Order of two Bloch levels at k = (0, 0, 1) in a body-centred tetragonal lattice with space group I4₁/acd

A particle in the infinite continuum has H = −∇² + V, with

V = −C₁ − C₂
C₁ = cos x sin y sin 2z
C₂ = sin 2x cos y sin z + sin x sin 2y cos z

The coordinates are the phases bᵢ·r of the conventional cell's reciprocal basis, so ∇² = ∂x² + ∂y² + 0.75∂z², with energies in units of ħ²b₁²/2m. Reciprocal vectors G = (h, j, l) have integer entries with h + j + l even, and |G|² = h² + j² + 0.75l².

At Bloch vector k = (0, 0, 1), sector A is even under (x, y, z) → (−x, y, z + π) and (−x + π, y, −z), and odd under (x + π, −y, z). Sector B is even under (x + π, −y, z) and (−x, y, z + π), and odd under (x, y + π, −z). Bound their lowest levels, E_A and E_B, and Δ = E_B − E_A.

Bounds are rounded outwards (lower ones down, upper ones up). Percentages, and bounds on Δ for this V, come from the printed numbers.

Term by term V ≥ −(1×1 + 1×2) = −3, and subdividing the cell proves V ≥ v = −1.51.

Sector A has symmetrized waves of kinetic energy 1, 2.75, 4, …, of which 13 are needed.

function | kinetic energy t | mean square
f₁ = sin y | 1 | 1/2
f₂ = sin x cos y cos z | 2.75 | 1/8
f₃ = cos x sin 2z | 4 | 1/4
f₄ = cos 2x sin y | 5 | 1/4
f₅ = cos x cos 2y sin 2z | 8 | 1/8
f₆ = sin 2x sin 2y sin z | 8.75 | 1/8
f₇ = sin x cos y cos 3z | 8.75 | 1/8
f₈ = sin 3x cos y cos z | 10.75 | 1/8
f₉ = sin x cos 3y cos z | 10.75 | 1/8
f₁₀ = sin y cos 4z | 13 | 1/4
f₁₁ = sin 2x sin 2y sin 3z | 14.75 | 1/8
f₁₂ = sin 3x cos y cos 3z | 16.75 | 1/8
f₁₃ = cos 2x sin y cos 4z | 17 | 1/8

C₁f₁ = (1/2) f₃ − (1/2) f₅
C₂f₁ = (1/2) f₂ + (1/2) f₆ − (1/2) f₉
Vf₁ = −0.5 f₂ − 0.5 f₃ + 0.5 f₅ − 0.5 f₆ + 0.5 f₉
C₁f₃ = (1/4) f₁ + (1/4) f₄ − (1/4) f₁₀ − (1/4) f₁₃
C₂f₃ = (1/4) f₂ + (1/4) f₆ − (1/4) f₇ + (1/4) f₈ + (1/4) f₁₁ − (1/4) f₁₂
Vf₃ = −0.25 f₁ − 0.25 f₂ − 0.25 f₄ − 0.25 f₆ + 0.25 f₇ − 0.25 f₈ + 0.25 f₁₀ − 0.25 f₁₁ + 0.25 f₁₂ + 0.25 f₁₃

So f₁ has energy θ = 1, and squared couplings (after normalization) w₂ = 0.5²/4 = 0.0625, w₃ = 0.5²/2 = 0.125, w₅ = 0.5²/4 = 0.0625, w₆ = 0.5²/4 = 0.0625 and w₉ = 0.5²/4 = 0.0625. Orthogonal to f₁ and f₃, H ≥ t + v ≥ 2.75 − 1.51 = 1.24. So E = 0.771 is a lower bound if the Schur complement of H − E on f₁ and f₃ is nonnegative. Each other function lowers that by at most the product of its couplings over t + v − E, which leaves 1/2 × [[a, b], [b, c]], with
a = 0.229 − 0.0625/0.469 − 0.0625/5.719 − 0.0625/6.469 − 0.0625/8.469 ≥ 0.0677
c = 1.6145 − 0.015625/0.469 − 0.03125/2.719 − 0.03125/6.469 − 0.015625/8.469 − 0.03125/10.719 − 0.015625/12.469 − 0.015625/14.469 − 0.015625/14.719 ≥ 1.5567
|b| = |−0.25 − 0.03125/0.469 − 0.03125/6.469| ≤ 0.3215
As a > 0 and ac ≥ b², E_A ≥ 0.771. From above, f₁ + u f₃ has energy (1 − 0.5 u + 2 u²)/(1 + 0.5 u²), and u = 0.16 gives E_A ≤ 0.959.

Sector B starts at t = 1, 2.75, 4, …, of which 16 are needed.

function | t | mean square
g₁ = cos y | 1 | 1/2
g₂ = sin x sin y cos z | 2.75 | 1/8
g₃ = cos y cos 2z | 4 | 1/4
g₄ = sin 2x sin z | 4.75 | 1/4
g₅ = cos 2x cos y | 5 | 1/4
g₆ = cos 2x cos y cos 2z | 8 | 1/8
g₇ = cos x sin 2y sin 2z | 8 | 1/8
g₈ = sin 2x cos 2y sin z | 8.75 | 1/8
g₉ = cos 3y | 9 | 1/2
g₁₀ = sin 2x sin 3z | 10.75 | 1/4
g₁₁ = sin x sin 3y cos z | 10.75 | 1/8
g₁₂ = cos 3y cos 2z | 12 | 1/4
g₁₃ = cos 2x cos 3y | 13 | 1/4
g₁₄ = sin 2x cos 2y sin 3z | 14.75 | 1/8
g₁₅ = cos 3x sin 2y sin 2z | 16 | 1/8
g₁₆ = cos 2x cos 3y cos 2z | 16 | 1/8

C₁g₁ = (1/2) g₇
C₂g₁ = (1/2) g₂ + (1/2) g₄ + (1/2) g₈ + (1/2) g₁₁
Vg₁ = −0.5 g₂ − 0.5 g₄ − 0.5 g₇ − 0.5 g₈ − 0.5 g₁₁
C₁g₂ = (1/8) g₄ − (1/8) g₈ + (1/8) g₁₀ − (1/8) g₁₄
C₂g₂ = (1/8) g₁ + (1/8) g₃ − (1/8) g₅ − (1/8) g₆ + (1/8) g₇ − (1/8) g₉ − (1/8) g₁₂ + (1/8) g₁₃ − (1/8) g₁₅ + (1/8) g₁₆
Vg₂ = −0.125 g₁ − 0.125 g₃ − 0.125 g₄ + 0.125 g₅ + 0.125 g₆ − 0.125 g₇ + 0.125 g₈ + 0.125 g₉ − 0.125 g₁₀ + 0.125 g₁₂ − 0.125 g₁₃ + 0.125 g₁₄ + 0.125 g₁₅ − 0.125 g₁₆

Here θ = 1, and w₂ = 0.5²/4 = 0.0625, w₄ = 0.5²/2 = 0.125, w₇ = 0.5²/4 = 0.0625, w₈ = 0.5²/4 = 0.0625 and w₁₁ = 0.5²/4 = 0.0625. Keeping g₁ and g₂, with E = 0.875 below 4 − 1.51:
a = 0.125 − 0.125/2.365 − 0.0625/5.615 − 0.0625/6.365 − 0.0625/8.365 ≥ 0.0437
c = 0.46875 − 0.0078125/1.615 − 0.0078125/2.365 − 0.0078125/2.615 − 0.0078125/5.615 − (1/256)/6.365 − 0.015625/6.615 − 0.0078125/8.365 − 0.0078125/9.615 − 0.0078125/10.615 − (1/256)/12.365 − 0.0078125/13.615 ≥ 0.4498
|b| = |−0.125 − 0.03125/2.365 − 0.015625/5.615 + 0.015625/6.365| ≤ 0.1386
As a > 0 and ac ≥ b², E_B ≥ 0.875. From above, g₁ + u g₂ has energy (1 − 0.25 u + 0.6875 u²)/(1 + 0.25 u²), and u = 0.28 gives E_B ≤ 0.965.

So far −0.084 ≤ Δ ≤ 0.194, which leaves the order open. Now let P project on a sector's n functions of least kinetic energy, listed above or not. Ritz's upper bound ignores the rest. Schur's lower bound keeps the couplings to them, but lowers V to −1.51 among them. Aronszajn's lowers W = V + 1.51 ≥ 0 to WP(PWP)⁻¹PW, and also bounds the second level, which Temple's inequality needs.

sector | n | Ritz (upper) | Schur | Aronszajn | Temple | (upper − best lower)/splitting | time
A | 1 | 1.00 | 0.76 | 0.79 | 0.01 | 2378% | 5 ms
A | 4 | 0.920 | 0.888 | 0.889 | 0.804 | 351% | 4 ms
A | 9 | 0.9015 | 0.8926 | 0.8928 | 0.8600 | 99% | 6 ms
A | 20 | 0.89409 | 0.89396 | 0.89397 | 0.89304 | 1.4% | 5 ms
A | 49 | 0.8939792 | 0.8939777 | 0.8939778 | 0.8939589 | 0.016% | 13 ms
A | 109 | 0.89397787 | 0.89397786 | 0.89397786 | 0.89397784 | 0.00011% | 32 ms
B | 1 | 1.00 | 0.78 | 0.80 | 0.04 | 2265% | 5 ms
B | 3 | 0.965 | 0.876 | 0.882 | 0.772 | 940% | 5 ms
B | 7 | 0.917 | 0.900 | 0.900 | 0.847 | 193% | 5 ms
B | 16 | 0.90310 | 0.90278 | 0.90278 | 0.90053 | 3.6% | 7 ms
B | 39 | 0.9028152 | 0.9028070 | 0.9028071 | 0.9027016 | 0.092% | 9 ms
B | 86 | 0.90280748 | 0.90280746 | 0.90280746 | 0.90280736 | 0.00023% | 25 ms

Hence 0.00882959 ≤ Δ ≤ 0.00882962, and A is lower. Among all the levels at this k (uncertified), E_A is shared by bands 3 and 4 and E_B is shared by bands 5 and 6.

First-order perturbation theory gives Δ = 0, missing the splitting. Second order gives 1 − 0.0625/1.75 − 0.125/3 − 0.0625/7 − 0.0625/7.75 − 0.0625/9.75 ≈ 0.89922 for A, which is provably too high, by about 59% of |Δ|. For B it gives 1 − 0.0625/1.75 − 0.125/3.75 − 0.0625/7 − 0.0625/7.75 − 0.0625/9.75 ≈ 0.90755, which is provably too high, by about 54% of |Δ|.

With λV in place of V, the two unrounded second-order sums predict Δ ≈ 0.008333 λ².

λ | predicted | certified Δ
−1 | 0.00833 | [0.00696, 0.00697]
0.25 | 0.000521 | [0.000536, 0.000537]
0.5 | 0.00208 | [0.00218, 0.00219]
1 | 0.00833 | [0.00882, 0.00883]
2 | 0.0333 | [0.0319, 0.0320]
4 | 0.133 | [0.0801, 0.0802]